A moment bootstrap for the Hubbard model on the Lieb ladder at n = 1/5

Spin-½ electrons move on an infinite one-dimensional lattice with sites A, B, C, D and E in each cell. Each cell's bonds, with the far end's cell offset in brackets, are of two types:
  α: A–C, B–D, C–A(1), D–B(1)
  β: A–E, B–E
Coordination numbers are 3 for A and B, and 2 for C, D and E.

  H = −Σ_bonds t T_ij + Σ_sites U d_i,

with T_ij = Σ_σ (c†_iσ c_jσ + h.c.), n_i = n_i↑ + n_i↓ and d_i = n_i↑ n_i↓. Here t = 1 and U = 2. There are n = 1/5 electrons per site, or 1 per cell, and e is the ground-state energy per site. Which families of operators raise the lower bound on e most?

Bounds on e are rounded outwards (lower ones down, upper ones up). Gaps and percentages come from the rounded bounds.

For any operators O_a, the matrix ⟨O_a† O_b⟩ is positive semidefinite. The expectation values (moments) of a ground state averaged over the symmetries of H obey this. So the least energy of all symmetric moments that do, and that have the given density, is a lower bound, which a sum of squares certifies. Sites are named by position, so B1 is site B of cell 1. The equations of motion
  [c↑(A1), H] = −[c↑(C0) + c↑(C1) + c↑(E1)] + 2 n↓(A1) c↑(A1),
  [c↑(C0), H] = −[c↑(A0) + c↑(A1)] + 2 n↓(C0) c↑(C0),
  [c↑(E0), H] = −[c↑(A0) + c↑(B0)] + 2 n↓(E0) c↑(E0)
suggest which O to try.

Positive density matrices on single bonds, kept throughout, give e ≥ −0.48990. At that optimum the amplitudes g = ⟨c†_i↑ c_j↑⟩ around site A have Σg² = 3 × 0.102² ≈ 0.031, within Pauli's limit ⟨n↑⟩(1 − ⟨n↑⟩) = 0.125 × 0.875 ≈ 0.109. Operators are taken from windows: those of radius 0 to 3, counted in bonds, around the site C0 hold 1, 3, 7 and 11 sites. Taking as O every c_i and c†_i in the largest window gives −0.48164. That optimum has Σg² = 2 × 0.100² + 0.101² ≈ 0.030. The site is empty, spin up, spin down or doubly occupied with probabilities 0.758, 0.121, 0.121 and 0, for which Cauchy–Schwarz allows 0.121(√0.758 + √0)² ≈ 0.092. Adding b_iσ = (2n_i,−σ − 1)c_iσ gives −0.47501.

Upper bounds come from trial states. Uncorrelated sites, filled at random so as to minimize just the on-site terms, have energy 0. A Hartree–Fock state with no appreciable local spins and about equal densities on equivalent sites gives e ≤ −0.43760. Matrix-product states of bond dimension 16, 40 and 100 give e ≤ −0.44274, −0.44489 and −0.44531. A gap is the distance from a lower bound to −0.44531, relative to the energy 0.44531 gained over the uncorrelated sites.

Each round now tries every remaining family and keeps the best. One-site operators fill the window of radius 3, and the others that of radius 2, which has 6 bonds. Here a pair i, j is a bond; l is two bonds from i; ñ_i = n_i − 1; S is the spin. Adjoints and all spin components are included. The 3-site ρ is the density matrix of the sites A0 B0 E0, A0 C0 E0, A0 C0 A1 and C0 A1 C1. A ground state also has ⟨[H, O]⟩ = 0, which is tried for number-conserving O of low degree whose equation needs no new moments. Each entry is the rise of the rounded lower bound, in percent of the distance 0.02970 from −0.47501 to the upper bound, and 0 stands for anything under 0.05.
family | new moments at first | round 1 | round 2 | round 3 | round 4 | round 5 | round 6
{n_i, n_i², S_i, c†_i c_j} | 165 | 0 | 0 | 0 | 0 | 0 | 0
{c_i c_i, c_i c_j} | 53 | 0 | 0 | 0 | 0 | 0 | 0
ñ_i c_j | 110 | 8.4 | 1.0 | 0.5 | 0.3 | 0.2 | kept
S_i c_j | 128 | 16.1 | kept | kept | kept | kept | kept
c†_i c_j c_j | 109 | 0.2 | 0.9 | 0.4 | 0.2 | 0.2 | 0.2
S_i S_j | 21 | 0 | 0 | 0 | 0 | 0 | 0
{c†_i b_j, b†_i b_j} | 193 | 0 | 0 | 0 | 0 | 0 | 0
S_i b_j | 128 | 14.0 | 0.7 | 0.6 | 0.1 | 0.1 | 0.1
ñ_i b_j | 110 | 7.9 | 0.6 | 0.2 | 0.1 | 0.1 | 0
c†_i c_l | 48 | 0 | 0 | 0 | 0 | 0 | 0
c_i c_l | 28 | 0 | 0 | 0 | 0 | 0 | 0
S_i c_l | 164 | 7.7 | 3.3 | kept | kept | kept | kept
3-site ρ | 215 | 0.4 | 1.8 | 1.3 | kept | kept | kept
⟨[H, O]⟩ = 0 | 0 | 1.6 | 0.8 | 0.8 | 0.9 | kept | kept
Once S_i c_j is in, the gain from 3-site ρ grows from 0.4% to 1.8%. Once S_i c_j is in, the gain from c†_i c_j c_j grows from 0.2% to 0.9%. Most of what S_i b_j offered in round 1 is also supplied by S_i c_j. Most of what ñ_i c_j offered in round 1 is also supplied by S_i c_j.

In the ladder each row adds to those above it. The last columns are some uncertified means at one optimum. Sums and limits use their unrounded values.
added | moments | largest matrix | seconds for this solve alone | lower bound | gap | d_i on A and B | T_ij on α | T_ij on β | S_i·S_j on α | S_i·S_j on β | Σg² | its Cauchy–Schwarz limit
bonds only | 26 | 4 | <0.1 | −0.48990 | 10% | 0.000 | 0.408 | 0.408 | 0.000 | 0.000 | 0.031 | 0.094
c_i | 43 | 11 | <0.1 | −0.48164 | 8.2% | 0.000 | 0.400 | 0.405 | −0.001 | 0.000 | 0.030 | 0.092
b_i | 85 | 22 | <0.1 | −0.47501 | 6.7% | 0.001 | 0.392 | 0.406 | −0.007 | −0.001 | 0.029 | 0.097
S_i c_j | 213 | 34 | 0.1 | −0.47022 | 5.6% | 0.004 | 0.394 | 0.400 | −0.008 | −0.008 | 0.029 | 0.103
S_i c_l | 442 | 48 | 0.3 | −0.46924 | 5.4% | 0.005 | 0.395 | 0.401 | −0.012 | −0.010 | 0.030 | 0.103
3-site ρ | 613 | 48 | 0.6 | −0.46884 | 5.3% | 0.005 | 0.394 | 0.404 | −0.011 | −0.010 | 0.030 | 0.103
⟨[H, O]⟩ = 0 | 613 | 48 | 0.6 | −0.46856 | 5.2% | 0.006 | 0.389 | 0.413 | −0.011 | −0.011 | 0.030 | 0.106
ñ_i c_j | 764 | 60 | 0.9 | −0.46849 | 5.2% | 0.006 | 0.389 | 0.413 | −0.011 | −0.011 | 0.030 | 0.106
c†_i c_j c_j | 942 | 72 | 2 | −0.46844 | 5.2% | 0.006 | 0.389 | 0.414 | −0.011 | −0.011 | 0.030 | 0.106
all the others at once | 2363 | 96 | 10 | −0.46842 | 5.2% | 0.006 | 0.389 | 0.414 | −0.011 | −0.011 | 0.030 | 0.106

From the bound −0.46844 after round 6, leaving out c_i costs 0.00858; S_i c_l costs 0.00079; b_i costs 0.00045; ⟨[H, O]⟩ = 0 costs 0.00030; S_i c_j costs 0.00022; 3-site ρ costs 0.00016; ñ_i c_j costs 0.00007; c†_i c_j c_j costs 0.00005.

The gap 0.02311 of the best bound splits among the terms of H by the difference of their uncertified means:
term | coefficient per site | mean in the bound | in the best trial state | part of the gap
d_i on A and B | 0.8 | 0.0059 | 0.0058 | −0.00008
d_i on C and D | 0.8 | 0.0026 | 0.0021 | −0.0004
d_i on E | 0.4 | 0.0027 | 0.0038 | 0.0004
T_ij on α bonds | −0.8 | 0.3886 | 0.3543 | 0.027
T_ij on β bonds | −0.4 | 0.4137 | 0.4243 | −0.004

Result: −0.46842 ≤ e ≤ −0.44531, a gap of 5.2%. The best mean-field energy found, −0.43760, is too high by 0.00771 to 0.03082.